A one-dimensional cluster A₂BC with contact forces

The real line holds two bosons A of mass 1, one particle B of mass 1 and one particle C of mass 5. H = Σpᵢ²/2mᵢ + Σgᵢⱼδ(xᵢ − xⱼ) over six pairs (ħ = 1), where g(AA) = 0, g(AB) = 1, g(AC) = −1 and g(BC) = −3. Is A₂BC stable, and where is the bottom E of its spectrum?

Decimal bounds are rounded outwards (lower ones down, upper ones up). Percentages come from the printed bounds.

A pair of reduced mass μ has the cusp exp(−κ|x|), with κ = −μg: κ(AA) = 0 × 1/2 = 0, κ(AB) = −1 × 1/2 = −1/2, κ(AC) = 1 × 5/6 = 5/6 and κ(BC) = 3 × 5/6 = 5/2. So AC is bound at −½ × 5/6 × 1 = −5/12 and BC is bound at −½ × 5/2 × 3 = −15/4.

Hall–Post: the internal kinetic energy is the sum of the pairs' relative ones with weights (mᵢ + mⱼ)/8, and each weight divides that pair's energy. Dropping the AB repulsion leaves E ≥ −2 × (5/12)/(3/4) − (15/4)/(3/4) = −55/9 ≥ −6.1112.

Barta: E is at least the least Hψ/ψ of any positive ψ. The product ψ of the six cusps cancels every δ, and decays in each gap at the rate a = Σκ of the pairs spanning it. With vᵢ = −∂ᵢ ln ψ/mᵢ, the six orderings up to reflection have
ordering | a | v | Hψ/ψ = −Σ½mv² | probability
AABC | 1/3, 2/3, 25/6 | −1/3, −1/3, −7/2, 5/6 | −1/18 − 1/18 − 49/8 − 125/72 = −287/36 | 153/1172
AACB | 1/3, 2/3, 3/2 | −1/3, −1/3, −1/6, 3/2 | −1/18 − 1/18 − 5/72 − 9/8 = −47/36 | 425/1172
ABAC | 1/3, 17/6, 25/6 | −1/3, −5/2, −4/3, 5/6 | −1/18 − 25/8 − 8/9 − 125/72 = −209/36 | 9/293
ABCA | 1/3, 17/6, 1/3 | −1/3, −5/2, 1/2, 1/3 | −1/18 − 25/8 − 5/8 − 1/18 = −139/36 | 225/586
ACAB | 1/3, 17/6, 3/2 | −1/3, −1/2, 4/3, 3/2 | −1/18 − 5/8 − 8/9 − 9/8 = −97/36 | 25/293
BAAC | 3/2, 17/6, 25/6 | −3/2, −4/3, −4/3, 5/6 | −9/8 − 8/9 − 8/9 − 125/72 = −167/36 | 2/293
The least value, in AABC, proves E ≥ −287/36 ≥ −7.9723. The probabilities go as 1/Πa, and averaging gives E ≤ −12083/3516 ≤ −3.4365.

The v need not be a gradient. Squaring ∂ᵢ + mᵢvᵢ proves E ≥ −max Σ½mv² whenever the separation speeds of two neighbours, before and after their exchange, add up to at least −2g: 0 for AA, −2 for AB, 2 for AC and 6 for BC. The optimum rounds to this, with v reversed and negated in mirror images.
ordering | v | Σ½mv²
AABC | −0.16, −0.16, −2.46, 0.56 | 3.8354
AACB | −0.29, −0.29, −0.4, 2.58 | 3.8123
ABAC | −0.13, −1.77, −1.47, 0.68 | 3.81135
ABCA | −0.2, −2.52, 0.48, 0.33 | 3.82565
ACAB | −0.45, −0.58, 1.53, 1.85 | 3.82395
BAAC | −1.02, −1.38, −1.38, 0.75 | 3.83085
In ABCA, for instance, AB has −2.32 + 0.32 = −2 with BACA, BC has 3 + 3 = 6 with ACBA and CA has −0.15 + 2.15 = 2 with ABAC. Hence E ≥ −3.8354.

For an upper bound, let the rate in a gap depend freely on the two groups that it separates: a = 0.01 for A–ABC, 2.5 for B–A₂C, 2.6 for C–A₂B, 0.036 for A₂–BC and 2.5 for AB–AC.
ordering | probability | v | Σ½mv² | contacts Σga
AABC | 0.1720 | −0.01, −0.026, −2.564, 0.52 | 3.963 | 0.036 − 7.8 = −7.764
AACB | 0.1789 | −0.01, −0.026, −0.4928, 2.5 | 3.733 | −0.036 − 7.5 = −7.536
ABAC | 0.0025 | −0.01, −2.49, −0.1, 0.52 | 3.781 | 0.01 + 2.5 − 2.6 = −0.09
ABCA | 0.6440 | −0.01, −2.49, 0.498, 0.01 | 3.720 | 0.01 − 7.5 − 0.01 = −7.5
ACAB | 0.0026 | −0.01, −0.498, 0, 2.5 | 3.745 | −0.01 − 2.5 + 2.5 = −0.01
BAAC | under 0.0001 | −2.5, 0, −0.1, 0.52 | 3.806 | 2.5 − 2.6 = −0.1
The unrounded entries give E ≤ −3.7496, and sums of 3, 8 and 24 such functions, with identical particles told apart and then symmetrized, give −3.7524, −3.7553 and −3.7689 (1.4 s).

Against E ≤ −3.7689, relative gaps are 62% for Hall–Post, 112% for Barta and 1.5% for the unrounded v, whose bound is −3.8240 (10 ms). Dropping the AB repulsion lowers that to −4.610.

The same bound on the fragments gives thresholds of at least −3.7859 for A + ABC, −15/4 for A₂ + BC, at least −0.8393 for B + A₂C, −5/12 for AB + AC and 0 for C + A₂B. The upper bound is not below the value for A + ABC, so stability is left open.